A lower bound from overlapping impurity models for a 12-site piece of the triangular lattice in the Hubbard model

The sites, with one orbital each, lie on a triangular grid:

       1
 2   3   4       5
   6   7   8   9  10
            11
          12

The 18 nearest-neighbour bonds are 2–3–4, 6–7–8–9–10, 11–12, 1–3, 1–4, 2–6, 3–6, 3–7, 4–7, 4–8, 5–9, 5–10, 8–11 and 9–11. The Hamiltonian is H = −t Σ hᵢⱼ + U Σ nᵢ↑nᵢ↓, where hᵢⱼ = Σσ (c†ᵢσ cⱼσ + h.c.) hops along a bond. Here t = 1 and U = 2, so energies are in units of t.

We bound E₀, the lowest energy of this finite lattice model with 11 electrons, by writing H as small impurity models plus free electrons.

Bounds are rounded outwards (lower ones down, upper ones up). Gaps and their percentages come from the printed numbers.

The one-electron levels are −3.538, −2.563, −1.372, −1, −0.506, 0.235, 0.893, 1, 1.424, 1.670, 1.713 and 2.044, so 11 free electrons leave an open shell, with one in the orbital at 0.235. The best determinant found gives −12.755 and a Lanczos vector of spin 1/2 over 731,808 determinants gives E₀ ≤ −13.367. The difference, 0.612, serves as the correlation energy.

Let P be the spin-summed density matrix of free electrons at a temperature τ. For τ = 0.3, the best of seven tried for single sites, the chemical potential is 0.17 and the occupations, each rounded from its full value, are over 1.99 (×2), 1.99, 1.96, 1.81, 0.90, 0.17, 0.12, 0.03, 0.01 (×2) and under 0.01. In P, site i is tied to just one other orbital, its bath fᵢ ∝ Σ Pᵢⱼcⱼ over j ≠ i. Since 2n↑n↓ = (n − 1)² + (n − 1), we take from H, for each site, the two-orbital piece (nᵢ − 1)² − vΣσ(c†ᵢσfᵢσ + h.c.) + a(nᵢ − 1) + b(Σσ f†ᵢσfᵢσ − 1), with fᵢ normalized. What remains has no interaction, and the lowest energies of all the parts add up to a lower bound, although the fᵢ overlap. A piece's lowest energy is taken over all electron numbers. Below, fᵢ is row i of 100P, rounded and without its smallest entries, for the first of the equivalent sites; v, a and b are tuned; and the slack is the piece's mean in the symmetry-averaged trial state less its bound.

sites | fᵢ ∝ | v | a | b | energy ≥ | slack
1 | 58c₄ + 52c₃ − 29c₆ − 24c₇ − 17c₈ + 9c₁₂ + 5c₅ + 5c₁₀ − 4c₉ − 3c₂ | 0.37 | 0.06 | 0.1 | −0.3934 | 0.067
2 | 61c₆ + 47c₃ − 24c₄ − 16c₈ − 10c₇ + 10c₁₁ + 8c₉ − 3c₁ | 0.3 | −0.06 | −0.19 | −0.2835 | 0.104
3 | 52c₁ + 47c₂ + 43c₆ + 36c₄ + 24c₇ − 10c₈ + 7c₁₂ − 6c₉ − 5c₁₁ + 4c₅ + 4c₁₀ | 0.66 | 0.23 | −0.28 | −0.9559 | 0.056
4 | 58c₁ + 41c₇ + 40c₈ + 36c₃ − 24c₂ − 19c₆ − 8c₁₂ − 6c₁₁ − 3c₅ − 3c₉ − 3c₁₀ | 0.55 | 0.12 | −0.25 | −0.7321 | 0.061
5, 10 | 71c₁₀ + 49c₉ − 13c₁₁ − 12c₈ − 7c₁₂ + 5c₁ + 4c₃ − 3c₄ − 3c₇ | 0.52 | 0.14 | −0.36 | −0.6977 | 0.044
6 | 61c₂ + 44c₇ + 43c₃ − 29c₁ − 19c₄ − 6c₈ + 3c₁₂ | 0.57 | −0.03 | −0.31 | −0.7584 | 0.060
7 | 48c₈ + 44c₆ + 41c₄ − 24c₁ + 24c₃ − 11c₁₂ − 10c₂ − 10c₁₁ − 5c₉ − 3c₅ − 3c₁₀ | 0.39 | −0.01 | −0.1 | −0.4279 | 0.121
8 | 48c₇ + 45c₁₁ + 42c₉ + 40c₄ − 17c₁ − 16c₂ − 12c₅ − 12c₁₀ − 12c₁₂ − 10c₃ − 6c₆ | 0.42 | 0.13 | 0.03 | −0.4793 | 0.104
9 | 49c₅ + 49c₁₀ + 43c₁₁ + 42c₈ + 8c₂ − 6c₃ − 5c₇ − 5c₁₂ − 4c₁ − 3c₄ | 0.55 | −0.08 | −0.57 | −0.7511 | 0.106
11 | 69c₁₂ + 45c₈ + 43c₉ − 13c₅ − 13c₁₀ + 10c₂ − 10c₇ − 6c₄ − 5c₃ | 0.61 | 0.16 | 0.07 | −0.8199 | 0.062
12 | 69c₁₁ − 12c₈ − 11c₇ + 9c₁ − 8c₄ + 7c₃ − 7c₅ − 7c₁₀ − 5c₉ + 3c₆ | 0.25 | −0.29 | −0.12 | −0.2107 | 0.104

The 12 pieces add up to at least −7.2076. H's one-body matrix less theirs has eigenvalues e = −2.098, −0.955, 0.175, 0.252, 0.258, 0.259 (twice), 0.263, 0.456, 0.757, 0.973 and 1.232, and the remainder is Σ e(n − 1) over those orbitals, plus (U/2)(11 − 12) = −1. With 11 electrons Σ e(n − 1) is at least −6.308, so E₀ ≥ −1 − 6.308 − 7.2076 = −14.5156. The 12 pieces' slacks add up to 0.933, which is 81% of the 1.1486 between this and the upper bound.

With P unrounded, τ sets how far the baths reach. A piece can also be a bond with its baths (orthogonalized to it and each other), any one-body terms and tuned shares of U. Each bound is found and verified in about 0.2 s for sites and 1.7 s for bonds, and gaps are shares of the correlation energy.

τ | neighbours' share of Σ Pᵢⱼ², i ≠ j | E₀ ≥ from 12 sites | gap | E₀ ≥ from 18 bonds | gap
0.1 | 87% | −14.535 | 191% | −13.897 | 87%
0.2 | 88% | −14.510 | 187% | −13.892 | 86%
0.3 | 90% | −14.495 | 184% | −13.883 | 84%
0.5 | 93% | −14.513 | 187% | −13.865 | 81%
0.7 | 96% | −14.534 | 191% | −13.853 | 79%
1 | 98% | −14.548 | 193% | −13.850 | 79%
2 | 99.9% | −14.606 | 202% | −13.907 | 88%

Without baths, the bounds and gaps are −17.647 (699%) for sites, −16.527 (516%) for bonds, −14.968 (262%) for triples and −14.268 (147%) for connected sets of four. At best, −13.850 ≤ E₀ ≤ −13.367. At other U, the best of those temperatures give:

U | best determinant | E₀ ≤ | τ | E₀ ≥ from sites | gap | τ | E₀ ≥ from bonds | gap
0.5 | −16.4586 | −16.4985 | 0.1 | −16.7800 | 706% | 0.1 | −16.5681 | 174%
1 | −15.208 | −15.366 | 0.3 | −15.902 | 339% | 0.1 | −15.557 | 121%
4 | −8.615 | −10.369 | 1 | −12.657 | 130% | 2 | −11.370 | 57%
8 | −5.420 | −7.341 | 2 | −10.737 | 177% | 2 | −8.935 | 83%